Ground-space overlaps and the gap of a qutrit chain with a matrix-product ground state

On an infinite chain with the states |0⟩, |1⟩, |2⟩, Ω has amplitudes ⋯A(s₁)A(s₂)⋯, where
A(0) = [[0,2], [0,0]]
A(1) = [[0,1], [−2,−2]]
A(2) = [[2,0], [0,1]]
In H = Σhᵢ, each h projects 2 adjacent sites on the kernel of their density matrix in Ω. Bound the bulk gap Δ.

All bounds are rounded outwards (lower ones down, upper ones up). Percentages come from the printed bounds.

The entries of A(s₁)A(s₂) give the 2-site states that occur in Ω:
(1,1): −4|01⟩ − 2|11⟩ + 4|22⟩
(1,2): −4|01⟩ + 2|02⟩ − 2|11⟩ + |12⟩ + 4|20⟩ + 2|21⟩
(2,1): 4|11⟩ − 4|12⟩ − 2|21⟩
(2,2): −4|10⟩ + 2|11⟩ − 2|12⟩ − 2|21⟩ + |22⟩
They span 4 of 9 dimensions. Products of length 2 span all 2×2 matrices and 3 sites have exactly 4 zero-energy states. So on any longer stretch those differ only by their end indices, and Ω is the infinite chain's only one.

Lower bounds. Let εₘ be the least nonzero level of m consecutive terms with open ends. Terms more than 1 apart commute, so their products are ≥ 0, and ‖h‖ ≤ 1. Squaring the block and adding its translates, as Knabe did, then gives Δ ≥ (mεₘ − 1)/(m − 1), which no length below makes positive. Gosset and Mozgunov's weights j(m + 1 − j) on the terms give (35/32)(ε₅ − 1/7) at m = 5. A semidefinite program also finds a γ for which H² − γH splits into positive m-term pieces and positive distant products, so Δ ≥ γ.
m | largest matrix | εₘ ≥ | Gosset–Mozgunov | unknowns in the program | γ | seconds
2 | 26 | 0.1944 | none | 11 | fails (≈ −0.29) | 0.02
3 | 80 | 0.1728 | none | 254 | 0.0994 | 0.1
4 | 242 | 0.1558 | none | 2927 | 0.1179 | 9
5 | 728 | 0.1465 | 0.00398 | – | not run | 0.5

The transfer map E(X) = ΣA(s)XA(s)ᵀ is [[4,0,0,5], [0,2,−2,−2], [0,−2,2,−2], [4,4,4,5]] on X₁₁,X₁₂,X₂₁,X₂₂. From (x − 4)(x − 8)(x² − x + 8) = 0 its top eigenvalue is λ = 8, with left eigenvector L = [[2,1], [1,2]] and right R = [[5,−1], [−1,4]]. The next in modulus is 4, so the correlation length is 1.44.

Inner products of n-site ground states are entries of Eⁿ:
E²: [[36,20,20,45], [−8,0,−16,−10], [−8,−16,0,−10], [36,20,20,29]]
E³: [[324,180,180,325], [−72,−8,−72,−58], [−72,−72,−8,−58], [260,116,116,245]]
E⁴: [[2596,1300,1300,2525], [−520,−104,−360,−490], [−520,−360,−104,−490], [2020,980,980,2061]]
E⁵: [[20484,10100,10100,20405], [−4040,−1448,−2472,−4122], [−4040,−2472,−1448,−4122], [16324,8244,8244,16485]]
They fix δ = ‖G_XY G_YZ − G_XYZ‖, where G projects on the zero-energy states of adjacent stretches X, Y, Z. Following Fannes, Nachtergaele and Werner, cover the chain by blocks XY of m terms, s = |X| = |Z| sites apart. Each is at least εₘ(1 − G), and those projectors add up to an operator with gap at least 1 − 2δ. Averaging over the s placements gives Δ ≥ (s/m)εₘ(1 − 2δ):
2+1+2 sites: δ ≤ 0.681, no bound
2+2+2 sites: δ ≤ 0.287, Δ ≥ (2/3)·0.1728·0.426 ≥ 0.0490
3+2+3 sites: δ ≤ 0.292, Δ ≥ (3/4)·0.1558·0.416 ≥ 0.0486
3+3+3 sites: δ ≤ 0.142, Δ ≥ (3/5)·0.1465·0.716 ≥ 0.0629
Nachtergaele's martingale method instead sorts an excitation by the leftmost site Z at which it leaves the ground space. If YZ has n sites and m terms, X is infinite and δ√n < 1, then Δ ≥ εₘ(1 − δ√n)²/m:
∞+2+1 sites: δ ≤ 0.277, δ√3 ≤ 0.48, Δ ≥ 0.1944·0.52²/2 ≥ 0.0262
∞+3+1 sites: δ ≤ 0.151, δ√4 ≤ 0.302, Δ ≥ 0.1728·0.698²/3 ≥ 0.0280
∞+4+1 sites: δ ≤ 0.0631, δ√5 ≤ 0.142, Δ ≥ 0.1558·0.858²/4 ≥ 0.0286
∞+5+1 sites: δ ≤ 0.0291, δ√6 ≤ 0.072, Δ ≥ 0.1465·0.928²/5 ≥ 0.0252

One site has density matrix [[8,1,0], [1,13,−7], [0,−7,11]]/32. A single mode Σₓe^(ikx)(Oₓ − ⟨O⟩)Ω is orthogonal to Ω, so Δ is at most its energy f/S, where f and S are the Fourier sums over all x of ⟨O₀†HOₓ⟩ and of the connected Cₓ = ⟨O₀†Oₓ⟩:
O | ⟨O⟩ | C₀, C₁, C₂ | f | k | S | Δ ≤
|0⟩⟨0| | 1/4 | 3/16, −1/16, 0 | 0.1494 − 0.08128 cos k | 2π/3 | 71/268 | 0.718
|0⟩⟨1| | 1/32 | 415/1024, 47/1024, 11/1024 | 0.514 + 0.0109 cos k | 0 | 0.536 | 0.980
|0⟩⟨2| | 0 | 11/32, 1/16, 5/256 | 0.365 + 0.0163 cos k | 0 | 17/32 | 0.718
|1⟩⟨0| | 1/32 | 255/1024, 47/1024, 11/1024 | 0.230 − 0.0397 cos k | 0 | 0.380 | 0.501
|1⟩⟨1| | 13/32 | 247/1024, −41/1024, −1/64 | 0.2194 − 0.05757 cos k | π/2 | 889/3200 | 0.790
|1⟩⟨2| | −7/32 | 303/1024, 41/1024, 65/4096 | 0.2585 − 0.05081 cos k | 0 | 0.4465 | 0.466
|2⟩⟨0| | 0 | 1/4, 1/16, 5/256 | 0.2795 − 0.001232 cos k | 0 | 7/16 | 0.637
|2⟩⟨1| | −7/32 | 367/1024, 41/1024, 65/4096 | 0.4654 − 0.02735 cos k | 0 | 0.5090 | 0.861
|2⟩⟨2| | 11/32 | 231/1024, 39/1024, −1/256 | 0.2925 + 0.01704 cos k | π/3 | 125/448 | 1.08
Optimizing a plane wave of one tensor that replaces the A's on 1, 2, 3, 4, 5 sites (8, 24, 72, 216, 648 parameters, 3 s) gives Δ ≤ 0.138, 0.1221, 0.1213, 0.1212, 0.1212 at k = 0.

So 0.1179 ≤ Δ ≤ 0.1212, a width of 2.7% of the upper bound. Overlapping blocks reach 52% of the upper bound, and the martingale method 24%.